The one-dimensional soft-Coulomb model of [He–Be–H]³⁺

Four electrons on a continuous line repel by w(r) = 1/√(r² + 1), in atomic units. Fixed nuclei of charges 2, 4 and 1 at x = −2, 0 and 2 attract each with v(x) = −2/√((x + 2)² + 1) − 4/√(x² + 1) − 1/√((x − 2)² + 1). E is the lowest singlet, and E′ the lowest triplet. Nuclear repulsion is not included.

Bounds, including those on v and orbital energies, are rounded outwards (lower ones down, upper ones up). Gaps come from the printed numbers.

Cutting the line at ±9 with Neumann conditions can only lower E, and v ≥ −0.816 outside. With one, two, three or four electrons out there, their repulsion dropped and the rest bounded as below, the energy is at least −11.070 − 0.816 = −11.886, −8.519 − 2 × 0.816 = −10.151, −4.648 − 3 × 0.816 = −7.096 or −4 × 0.816 = −3.264. So a lower bound for |x| < 9 holds on the whole line, up to −11.886.

At the nuclei, v(−2) = −2 − 4/√5 − 1/√17 = −4.031, v(0) = −2/√5 − 4 − 1/√5 = −5.342 and v(2) = −2/√17 − 4/√5 − 1 = −3.274. Inside the cuts, orbitals 1 to 5 have energies of at least −4.648, −3.668, −2.978, −2.346, −1.821. Dropping w gives E ≥ −2 × 4.648 − 2 × 3.668 = −16.632.

A preliminary trial state gives E ≤ −13.04. Bazley's inequality w ≥ P[P(w + c)⁻¹P]⁻¹P − c holds for any projection P and shift c > 0. If P keeps the orbital products with energy under the cutoff −13.04 + 6c, all others stay at or above −13.04, and a finite matrix gives the bound. Projected singly, the pairs in the orbitals (1,1,2,2), even or odd under exchange, would trade means for harmonic means:
pair | number | ⟨w⟩ | 1/⟨1/(w + 0.2)⟩ − 0.2
(1,1) even | 1 | 0.794 | 0.755
(1,2) odd | 3 | 0.636 − 0.096 ≈ 0.540 | 0.506
(1,2) even | 1 | 0.636 + 0.096 ≈ 0.732 | 0.679
(2,2) even | 1 | 0.623 | 0.539
First order is about −16.632 + 0.794 + 3 × 0.540 + 0.732 + 0.623 ≈ −12.863. The cutoff −11.84 keeps 80 singlets and gives −13.053. The best trial state's main configurations in the first eight orbitals have these uncertified weights.
orbitals | energy | in that matrix's lowest state | in the best trial state
(1,1,2,2) | −2 × 4.648 − 2 × 3.668 = −16.632 | 0.8645 | 0.8613
(1,1,2,4) | −2 × 4.648 − 3.668 − 2.346 = −15.310 | 0.0875 | 0.0892
(1,2,2,3) | −4.648 − 2 × 3.668 − 2.978 = −14.962 | 0.0315 | 0.0324
(1,1,3,3) | −2 × 4.648 − 2 × 2.978 = −15.252 | 0.0141 | 0.0143
(1,1,4,4) | −2 × 4.648 − 2 × 2.346 = −13.988 | 0.0005 | 0.0005
(1,1,2,3) | −2 × 4.648 − 3.668 − 2.978 = −15.942 | 0.0004 | 0.0004
(1,1,2,5) | −2 × 4.648 − 3.668 − 1.821 = −14.785 | 0.0004 | 0.0004
all others | – | 0.0011 | 0.0015

Rayleigh–Ritz with walls at ±9 gives upper bounds, and gaps are relative to w's effect, 3.59.
c | cutoff | Neumann states | lower | upper | gap | time
0.2 | −11.84 | 80 | −13.0521 | −13.0425 | 0.27% | 60 ms
0.5 | −10.04 | 277 | −13.0461 | −13.0434 | 0.075% | 0.12 s
1 | −7.04 | 1297 | −13.04428 | −13.04375 | 0.015% | 1.1 s
So −13.04428 ≤ E ≤ −13.04375. Removing electrons in turn (the least spin is lowest, by Lieb–Mattis) leaves [He–Be–H]⁴⁺ in [−11.06931, −11.06897], costing 1.97444 to 1.97531, then [He–Be–H]⁵⁺ in [−8.51887, −8.51886], costing 2.55010 to 2.55045, then [He–Be–H]⁶⁺ in [−4.64764, −4.64763], costing 3.87122 to 3.87124.

The same method encloses the other state.
state | bound without w (inside the cuts) | main orbitals and weight | lower | upper | minus E
lowest triplet | −15.942 | (1,1,2,3), 86% | −12.6713 | −12.6698 | [0.37245, 0.37448]

Moving the three nuclei gives:
spacings | nuclear repulsion | that plus E | E′ − E
1, 1 | 12w(1) + 2w(2) = 9.3797 | [−5.4634, −5.4613] | [0.6497, 0.6541]
1.5, 1.5 | 12w(1.5) + 2w(3) = 7.2889 | [−6.6499, −6.6483] | [0.5202, 0.5237]
2, 2 | 12w(2) + 2w(4) = 5.851634 | [−7.19265, −7.19211] | [0.37245, 0.37448]
2.5, 2.5 | 12w(2.5) + 2w(5) = 4.8489 | [−7.4177, −7.4153] | [0.2494, 0.2542]
3.5, 3.5 | 12w(3.5) + 2w(7) = 3.5795 | [−7.5420, −7.5397] | [0.1076, 0.1154]
The total falls at each step outwards.